At which order in the interaction does each density-matrix bound fail? HCSi⁻, (10e, 9o)

The model geometry is linear, with these bond lengths in Å: Si–C 1.64; C–H 1.09. H is the Coulomb Hamiltonian of 10 electrons in the 9 active orbitals of a ¹A₁ CASSCF/cc-pVDZ solution, with 6 inner orbitals (4 a₁, 1 b₁, 1 b₂) kept full. The orbitals listed are the canonical Hartree–Fock orbitals of this H. This finite model is defined by its integrals in double precision, and its lower bounds say nothing about the continuum.

Orbitals (C2v labels; main atomic weights):
1 (a₁): σ(Si–C, C–H); C 2s 56%, H 1s 20%
2 (a₁): σ(Si–C, C–H); C 2p 51%, Si 3s 25%
3 (a₁): σ on Si; Si 3p 44%, Si 3s 42%
4 (b₁), 5 (b₂): π(Si–C); C 2p 55%, Si 3p 44%
6 (b₁), 7 (b₂): π*(Si–C); Si 3p 53%, C 2p 45%
8 (a₁): σ*(Si–C, C–H); C 2s 40%, Si 3p 30%, H 1s 21%
9 (a₁): σ*(Si–C, C–H); C 2p 39%, H 1s 31%

The determinant Φ with occupations |222220000⟩ lies at −327.2696 hartree. E is H's lowest singlet eigenvalue, in millihartree (mEh) from there, and −E will be called the correlation energy. Now let F be Φ's Fock operator and H(λ) = F + λ(H − F), with integrals again in double precision. E(λ) is its lowest singlet eigenvalue minus ⟨Φ|H(λ)|Φ⟩. How do the lower bounds on E(λ)/λ² depend on λ?

Energy bounds are rounded outwards (lower ones down, upper ones up). The gaps and percentages that follow come from the printed numbers.

⟨H⟩ is linear in the one- and two-electron density matrices (the moments), so its minimum under conditions that every state obeys is a lower bound, here certified in interval arithmetic. The minimizing moments are called the optimum. With annihilators a, occupations n = a†a and their total N, ⟨B†B⟩ ≥ 0 for any linear combination B of monomials aa (D), a†a† (Q) or a†a (G). For aaa (T1) or a†aa (T2), the three-electron terms cancel in ⟨B†B + BB†⟩ ≥ 0. The moments are spin-invariant, and obey the sum rules ⟨X(N − 10)⟩ = ⟨XS_z⟩ = 0 for X = 1 or a†a.

The orbital energies are −619, −387, −134, −69, −69, 449, 449, 716, 899 mEh. As λ → 0, E/λ² tends to the MP2 energy. In it, moving electrons i,j → a,b gives −c(x² + y² − xy)/Δ, with the repulsion integrals x = (i,a|j,b) and y = (i,b|j,a), the rise Δ in orbital energies, and c = 1, 2 or 4 orderings of the indices. The largest terms are:
4,5 → 6,7: (4,6|5,7) = −91 and (4,7|5,6) = −11, so −4×(91² + 11² − 91×11)/1036 = −28.6
4,4 → 6,6: (4,6|4,6) = 113, so −113²/1036 = −12.3
5,5 → 7,7: (5,7|5,7) = 113, so −113²/1036 = −12.3
1,4 → 6,8: (1,6|4,8) = −25 and (1,8|4,6) = −65, so −4×(25² + 65² − 25×65)/1853 = −7.0
1,5 → 7,8: (1,7|5,8) = 25 and (1,8|5,7) = 65, so −4×(25² + 65² − 25×65)/1853 = −7.0
2,4 → 6,9: (2,6|4,9) = −13 and (2,9|4,6) = −59, so −4×(13² + 59² − 13×59)/1804 = −6.4
2,5 → 7,9: (2,7|5,9) = 13 and (2,9|5,7) = 59, so −4×(13² + 59² − 13×59)/1804 = −6.4
From unrounded integrals, all terms add up to −119.29 (uncertified).

Bounds on E/λ², from above by the numerically exact full-CI state Ψ, with each gap as a share of that correlation energy. Pauli caps each spin orbital at one electron, and – was not solved.
λ | weight of Φ | upper | D+Pauli | DQ | DG | DQG | DQG+T1 | DQG+T1+T2
1/32 | 0.99991 | −119.17 | −74404 (62335%) | −642 (439%) | −138.79 (16%) | −129.20 (8.4%) | −122.56 (2.8%) | –
1/16 | 0.99966 | −119.06 | −37869 (31707%) | −646 (443%) | −138.94 (17%) | −129.22 (8.5%) | −122.48 (2.9%) | –
1/8 | 0.9986 | −118.9037 | −19647 (16423%) | −654 (450%) | −139.4 (17%) | −129.34 (8.8%) | −122.40 (2.9%) | −118.9086 (0.0041%)
1/4 | 0.9946 | −118.7703 | −10618 (8840%) | −673 (467%) | −140.6 (18%) | −129.94 (9.4%) | −122.54 (3.2%) | −118.7992 (0.024%)
1/2 | 0.9779 | −119.3893 | −6316 (5190%) | −722 (505%) | −144.7 (21%) | −132.59 (11%) | −124.08 (3.9%) | −119.5605 (0.14%)
1 | 0.897 | −125.858 | −4168 (3212%) | −984 (682%) | −162.5 (29%) | −145.83 (16%) | −134.25 (6.7%) | −126.945 (0.86%)
2 | 0.086 | −216.92 | −2574 (1087%) | −1359 (526%) | −284.2 (31%) | −251.9 (16%) | −238.2 (9.8%) | −223.41 (3.0%)
−1/2 | 0.9766 | −122.9613 | −10318 (8291%) | −610 (396%) | −141.26 (15%) | −133.28 (8.4%) | −127.76 (3.9%) | −123.1549 (0.16%)
−1 | 0.899 | −129.231 | −6009 (4550%) | −838 (548%) | −153.1 (18%) | −145.47 (13%) | −140.13 (8.4%) | −130.952 (1.3%)
seconds at λ = 1 | – | – | 0.09 | 0.1 | 0.2 | 0.2 | 0.5 | 3.7

If a gap in E goes as λᵖ, then doubling λ multiplies the gap in E/λ² by 2ᵖ⁻².
conditions | λ | p
D+Pauli | 1/32 to 1/16 | 2 + log₂(37749.94/74284.83) = 1.0
DQ | 1/32 to 1/16 | 2 + log₂(526.94/522.83) = 2.0
DG | 1/32 to 1/16 | 2 + log₂(19.88/19.62) = 2.0
DQG | 1/32 to 1/16 | 2 + log₂(10.16/10.03) = 2.0
DQG+T1 | 1/32 to 1/16 | 2 + log₂(3.42/3.39) = 2.0
DQG+T1+T2 | 1/8 to 1/4 | 2 + log₂(0.0289/0.0049) = 4.6
To judge by these couplings: D+Pauli fails already at first order; DQ, DG, DQG and DQG+T1 get the second-order (MP2) term wrong; DQG+T1+T2 has an error that falls much faster than λ².

An eigenvalue is the least value of a condition's mean square over B with coefficients of norm 1. These are uncertified, like the moments below (– if above −10⁻⁵).
λ | 1/8 | 1/4 | 1/2 | 1 | 2 | −1/2 | −1
G at the DQ optimum | −0.063 | −0.23 | −0.74 | −2.6 | −2.8 | −0.54 | −2.0
T1 at the DQG optimum | −0.00009 | −0.00042 | −0.0021 | −0.012 | −0.10 | −0.00089 | −0.0046
T2 at the DQG optimum | −0.00014 | −0.00060 | −0.0029 | −0.017 | −0.16 | −0.0016 | −0.010

At λ = 1/4, the DQ optimum violates G, for example on orbitals 8, 9 [σ*(Si–C, C–H)]. Take B₁ = a†₉↓a₈↓ and B₂ = a†₈↑a₉↑.
rounded mean of | Ψ | DQ
B₁†B₁ = n₈↓(1−n₉↓) = n₈↓ − n₈↓n₉↓ | 0.001 | −0.001
B₂†B₂ = (1−n₈↑)n₉↑ = n₉↑ − n₈↑n₉↑ | 0.001 | −0.001
B₁†B₂ = a†₈↓a₉↓a†₈↑a₉↑ = a†₈↑a†₈↓a₉↓a₉↑ | 0.000 | 0.005
The last column's −0.001 for B₁ is already impossible, and the cross term makes it worse. For B = B₁ − B₂, ⟨B†B⟩ = −0.001 − 0.001 − 2×0.005 = −0.012, against 0.002 in Ψ.

At λ = 1/4, the DQG optimum violates T1, for example on orbitals 2 [σ(Si–C, C–H)], 3 [σ on Si] and 8, 9 [σ*(Si–C, C–H)]. Take B₁ = a₉↑a₈↑a₃↑ and B₂ = a₉↑a₈↑a₂↑ (braces are anticommutators).
rounded mean of | Ψ | DQG
{B₁†, B₁} = n₃↑n₈↑n₉↑ + (1−n₃↑)(1−n₈↑)(1−n₉↑) = 1 − n₃↑ − n₈↑ − n₉↑ + n₃↑n₈↑ + n₃↑n₉↑ + n₈↑n₉↑ | 0.00015 | 0.00016
{B₂†, B₂} = n₂↑n₈↑n₉↑ + (1−n₂↑)(1−n₈↑)(1−n₉↑) | 0.00004 | 0.00003
{B₁†, B₂} = [n₈↑n₉↑ − (1−n₈↑)(1−n₉↑)]a†₃↑a₂↑ = −(1 − n₈↑ − n₉↑)a†₃↑a₂↑ | −0.00006 | −0.00015
In the last column the cross term's size exceeds the Cauchy–Schwarz limit √(0.00016×0.00003) = 0.00007. For B = B₁ + B₂, ⟨B†B + BB†⟩ = 0.00016 + 0.00003 − 2×0.00015 = −0.00011, against 0.00007 in Ψ.

At λ = 1/4, the DQG optimum violates T2, for example on orbitals 4, 5 [π(Si–C)] and 6, 7 [π*(Si–C)]. Take B₁ = a†₅↓a₇↑a₄↑, B₂ = a†₇↓a₇↑a₆↑ and B₃ = a†₄↓a₇↑a₅↑.
rounded mean of | Ψ | DQG
{B₁†, B₁} = n₄↑(1−n₅↓)n₇↑ + (1−n₄↑)n₅↓(1−n₇↑) = n₅↓ − n₄↑n₅↓ + n₄↑n₇↑ − n₅↓n₇↑ | 0.00198 | 0.00188
{B₂†, B₂} = n₆↑n₇↑(1−n₇↓) + (1−n₆↑)(1−n₇↑)n₇↓ | 0.00103 | 0.00102
{B₃†, B₃} = (1−n₄↓)n₅↑n₇↑ + n₄↓(1−n₅↑)(1−n₇↑) | 0.00006 | 0.00004
{B₁†, B₂} = [n₇↑ + (1−n₇↑)]a†₄↑a†₇↓a₆↑a₅↓ = a†₄↑a†₇↓a₆↑a₅↓ | 0.00134 | 0.00139
{B₁†, B₃} = −[n₇↑ + (1−n₇↑)]a†₄↑a†₄↓a₅↓a₅↑ = −a†₄↑a†₄↓a₅↓a₅↑ | −0.00019 | −0.00001
{B₂†, B₃} = [n₇↑ + (1−n₇↑)]a†₄↓a†₆↑a₇↓a₅↑ = a†₄↓a†₆↑a₇↓a₅↑ | −0.00011 | −0.00016
For B = B₁ − 2B₂ − 2B₃, the last column gives ⟨B†B + BB†⟩ = 0.00188 + 4×0.00102 + 4×0.00004 − 4×0.00139 + 4×0.00001 − 8×0.00016 = −0.00068, against 0.00086 in Ψ.

At λ = 2, the DQ optimum violates G, for example on orbitals 4 [π(Si–C)] and 6 [π*(Si–C)]. Take B₁ = a†₆↑a₄↓ and B₂ = a†₄↑a₆↓.
rounded mean of | Ψ | DQ
B₁†B₁ = n₄↓(1−n₆↑) = n₄↓ − n₄↓n₆↑ | 0.460 | −0.189
B₂†B₂ = (1−n₄↑)n₆↓ = n₆↓ − n₄↑n₆↓ | 0.413 | −0.190
B₁†B₂ = a†₄↓a₆↑a†₄↑a₆↓ = −a†₄↑a†₄↓a₆↓a₆↑ | 0.315 | 1.025
The last column's −0.190 for B₂ is already impossible, and the cross term makes it worse. For B = B₁ − B₂, ⟨B†B⟩ = −0.189 − 0.190 − 2×1.025 = −2.429, against 0.243 in Ψ.

At λ = −1, the DG optimum violates Q, for example on orbitals 4 [π(Si–C)] and 6 [π*(Si–C)]. Take B₁ = a†₆↑a†₆↓ and B₂ = a†₄↑a†₄↓.
rounded mean of | Ψ | DG
B₁†B₁ = (1−n₆↑)(1−n₆↓) = 1 − n₆↑ − n₆↓ + n₆↑n₆↓ | 0.9356 | 0.9248
B₂†B₂ = (1−n₄↑)(1−n₄↓) = 1 − n₄↑ − n₄↓ + n₄↑n₄↓ | 0.0123 | 0.0126
B₁†B₂ = a₆↓a₆↑a†₄↑a†₄↓ = a†₄↑a†₄↓a₆↓a₆↑ | 0.1045 | 0.1229
In the last column the cross term's size exceeds the Cauchy–Schwarz limit √(0.9248×0.0126) = 0.1079. For B = B₁ − 6B₂, ⟨B†B⟩ = 0.9248 + 36×0.0126 − 12×0.1229 = −0.0964, against 0.1244 in Ψ.

The DQ gap is 23 times the DG gap with repulsion (λ = 1), and 30 times it with attraction (λ = −1).